How much charge puts CH⁶⁺'s 1sσ level at −19.53125?

An electron in ℝ³ has H = −½Δ − λ(6/r_A + 1/r_B) in atomic units, with A and B fixed 0.8 apart. 1sσ is the lowest level with axial angular momentum 0. We enclose the coupling λ at which its energy is −19.53125.

Bounds are rounded outwards (lower ones down, upper ones up), and the denominator ⟨P·WP⟩ is rounded down. Gaps come from the printed bounds.

Put ξ = (r_A+r_B)/0.8, η = (r_B−r_A)/0.8 and ψ = e^(−2.5ξ)P(ξ,η). Times 2r_Ar_B, the equation becomes LP = λWP, with W = 5.6ξ + 4η ≥ 1.6 and
LP = −(ξ²−1)(P_ξξ − 5P_ξ) − 2ξ(P_ξ − 2.5P) − (1−η²)(P_ηη − 6.25P) + 2ηP_η.
L is symmetric for the weight e^(−5ξ), under which ξ and η are independent, with ⟨ξ⟩ = 6/5, ⟨ξ²⟩ = 37/25, ⟨η²⟩ = 1/3, ⟨η⁴⟩ = 1/5, ⟨η⁶⟩ = 1/7, ⟨η⁸⟩ = 1/9, ⟨η¹⁰⟩ = 1/11 and ⟨η¹²⟩ = 1/13.

λ is the lowest eigenvalue of this problem, and Temple's bound needs a floor ρ under the second. The values of 1/λ are the eigenvalues of the attraction relative to −½Δ + 19.53125. For one charge Z they are (4/25)Z times 1 (once), 1/2, 1/3, …, from hydrogen's levels at m = 0. By Weyl's inequality, the sum's second is at most A's second plus B's first. So 1/λ₂ ≤ (24/25)(1/2) + (4/25)(1), and ρ = 25/16 will do. Adding the two top ones already gives λ ≥ 25/28.

L acts as
L(1) = 6.25 + 5ξ − 6.25η²,
L(η) = 8.25η + 5ξη − 6.25η³,
L(η²) = −2 + 12.25η² + 5ξη² − 6.25η⁴,
L(η³) = −6η + 18.25η³ + 5ξη³ − 6.25η⁵,
L(η⁴) = −12η² + 26.25η⁴ + 5ξη⁴ − 6.25η⁶,
so P = 1 + 2η + 3η² + 3η³ + η⁴ has LP = 0.25 + 5ξ − 1.5η + 10ξη + 18.5η² + 15ξη² + 42.25η³ + 15ξη³ + 7.5η⁴ + 5ξη⁴ − 18.75η⁵ − 6.25η⁶ and WP = 5.6ξ + 4η + 11.2ξη + 8η² + 16.8ξη² + 12η³ + 16.8ξη³ + 12η⁴ + 5.6ξη⁴ + 4η⁵.
Then ⟨P·LP⟩/⟨P·WP⟩ ≈ 111.087/110.150, the mean, is between 1.0085 and 1.0086, so λ ≤ 1.0086. The residual f = LP − 1.01WP is
0.25 − 0.656ξ − 5.54η − 1.312ξη + 10.42η² − 1.968ξη² + 30.13η³ − 1.968ξη³ − 4.62η⁴ − 0.656ξη⁴ − 22.79η⁵ − 6.25η⁶.
Averaged over η, f² is about 8.855 − 11.34ξ + 4.814ξ², and its exact coefficients give ⟨f²⟩ ≤ 2.38. The variance is at most ⟨f²/W⟩/⟨P·WP⟩, and W ≥ 1.6 puts that under 2.38/(1.6×110.150) ≤ 0.0136. Temple's bound, mean − variance/(ρ − mean), is λ ≥ 1.0085 − 0.0136/(25/16 − 1.0086) ≥ 0.983.

Goerisch's device recovers what W ≥ 1.6 wastes: for any polynomial w, ⟨f²/W⟩ ≤ 2⟨fw⟩ − ⟨Ww²⟩ + ⟨(f−Ww)²⟩/1.6. From 1.49 at w = 0, the best w of degrees (0,1) in ξ and η gives 1.44 (λ ≥ 0.9848), (1,2) gives 1.34 (λ ≥ 0.9865), (1,4) gives 0.462 (λ ≥ 1.0009), (2,6) gives 0.367 (λ ≥ 1.0024) and (4,8) gives 0.366 (λ ≥ 1.0025).

At w = 0, dropping any term but the 1 from 1 + 2η + 3η² + 3η³ + η⁴ leaves [0.31, 1.09] without 2η, only λ ≤ 1.13 without 3η², [0.17, 1.09] without 3η³ and [0.87, 1.02] without η⁴.

Lehmann's method maximizes Temple's bound over all P of given degrees in ξ and η, still with ρ = 25/16. The small w has the same degrees as P, and the large w, which the gap refers to, one more in ξ and two more in η. Each row raises whichever degree turns out to help more.
degrees | λ ≥ (small w) | λ ≥ (large w) | λ ≤ | gap/λ | time
(0,0) | none | none | 1.513 | – | 1 ms
(0,1) | 0.021 | 0.786 | 1.144 | 36% | 2 ms
(0,2) | 0.870 | 0.962 | 1.034 | 7.1% | 3 ms
(0,3) | 0.978 | 0.996 | 1.011 | 1.5% | 4 ms
(0,4) | 1.0014 | 1.0055 | 1.0079 | 0.24% | 6 ms
(0,5) | 1.00530 | 1.00707 | 1.00756 | 0.049% | 7 ms
(1,5) | 1.00701 | 1.00725 | 1.00742 | 0.017% | 20 ms
(1,6) | 1.007345 | 1.007388 | 1.007404 | 0.0016% | 30 ms
(1,7) | 1.0073639 | 1.0073959 | 1.0074033 | 0.00073% | 40 ms

By scaling, charges 6 and 1 at the distance 0.8λ have the energy (−19.53125)/λ². By the virial theorem, distance times energy falls as they part, so CH⁶⁺ at 0.8 has 1sσ above (−19.53125)/1.007395 ≥ −19.39.